Three strictly correlated electrons in a dome-shaped cloud

In continuous three-dimensional space, three electrons have a density ρ ∝ (1 − r²/4)^(3/2) for r < 2. Pairs at distance d repel with w = 1/d. V is the least mean repulsion of any plan, a joint distribution of the 3 positions with density ρ.

Bounds on V are rounded outwards (lower ones down, upper ones up), and percentages come from the printed numbers.

A first bound uses only ∫r²ρ = 3·1.5 = 4.5. As Σ_{i<j} d² = 3Σ|r_i|² − |Σr_i|², the mean d² of the 3 pairs is at most 1·4.5 = 4.5, and since w is falling and convex in d², V is at least 3 times w at that d²: V ≥ 1.41.

Upper bounds. The mean number N(r) within r is 1, 2 at r = 1.00, 1.36. Cut ρ into 1200 thin shells of equal weight, deal them into 400 equally likely configurations, optimize each one's angles and rotate it at random. Placing electrons at N(r) = t, 1 + t, 2 + t for 0 < t < 1 gives V ≤ 1.526394, the zigzag t, 2 − t, 2 + t gives 1.507043, and annealing the deal gives 1.498924 (2 s).

Lower bounds. Suppose w ≥ g = u(r) + u(r′) + Σ_{l≤L} K_l(r, r′) P_l(cos θ) at all radii and mutual angles θ, where each kernel K_l is positive semidefinite. Summed over all pairs and self-pairs, its term is a sum of squared multipole moments, which average at least those of ρ (zero for l > 0). So V ≥ 2∫ρu + ½∬ρρK₀ − ½Σ∫ρK_l(r, r). A semidefinite program finds g in 16 radial splines, and interval arithmetic checks it everywhere, lowering it slightly where needed. Gaps to the best plan are relative to its repulsion:
L | unknowns | V ≥ | gap | time | g at r = r′ = 1.2
0 | 136 | 1.319605 | 12% | 3 s | 0.417
1 | 272 | 1.498626 | 0.020% | 6 s | 0.564 + 0.166 cos θ
2 | 408 | 1.498646 | 0.019% | 7 s | 0.564 + 0.167 cos θ
3 | 544 | no gain | 0.019% | 6 s | 0.564 + 0.166 cos θ
Terms of g under 0.0005 in size are left out.

So 1.498646 ≤ V ≤ 1.498924. What follows is uncertified.

The bound's derivative approximates the Kantorovich potential v = δV/δρ; a trap −v would balance the repulsion. The last three columns are averages over the best plan, for an electron at r and for the count within r:
r | N(r) | ρ | v − v(1.7) | r² × outward force | distance to nearest neighbour | count's variance
0.55 | 0.20 | 0.27 | 0.510 | 0.13 | 1.8 | 0.16
0.82 | 0.60 | 0.23 | 0.389 | 0.32 | 1.7 | 0.24
0.96 | 0.90 | 0.21 | 0.323 | 0.44 | 1.7 | 0.22
1.1 | 1.26 | 0.18 | 0.257 | 0.57 | 1.8 | 0.19
1.2 | 1.54 | 0.16 | 0.210 | 0.66 | 1.9 | 0.36
1.3 | 1.82 | 0.13 | 0.165 | 0.75 | 1.9 | 0.57
1.4 | 2.10 | 0.11 | 0.121 | 0.84 | 1.8 | 0.59
1.5 | 2.36 | 0.088 | 0.0792 | 0.93 | 1.9 | 0.56
1.7 | 2.78 | 0.044 | 0 | 1.09 | 2.0 | 0.26

How closely the rounded series for g follow w at r = r′ = 1.2:
θ | w | L = 1 | L = 2
15° | 3.192 | 0.724 | 0.725
30° | 1.610 | 0.708 | 0.709
45° | 1.089 | 0.681 | 0.682
60° | 0.833 | 0.647 | 0.648
75° | 0.684 | 0.607 | 0.607
90° | 0.589 | 0.564 | 0.564
105° | 0.525 | 0.521 | 0.521
120° | 0.481 | 0.481 | 0.481
150° | 0.431 | 0.420 | 0.419
180° | 0.417 | 0.398 | 0.397

Each program's dual is a relaxed pair distribution. In any plan 3 + 2⟨Σ_{i<j} P_l(cos θ)⟩ is a mean square, but these distributions need to keep it nonnegative only for l ≤ L:
l | L = 1 | L = 2 | plan
1 | 0.03 | 0.02 | 0.02
2 | 2.3 | 2.2 | 2.3
3 | 6 | 6 | 5
4 | 1.4 | 1.4 | 1.4
5 | 2.5 | 2.5 | 2.5
6 | 5 | 5 | 5

Some of the plan's configurations, as radii and angles from the outermost, with their repulsion before rounding:
1.6 at 0°, 1.6 at 123°, 0.44 at 118°: repulsion 1.43
1.5 at 0°, 1.3 at 117°, 0.64 at 118°: repulsion 1.50
1.4 at 0°, 1.2 at 116°, 0.77 at 118°: repulsion 1.53
1.9 at 0°, 0.87 at 111°, 0.87 at 111°: repulsion 1.48
1.8 at 0°, 0.96 at 113°, 0.81 at 111°: repulsion 1.48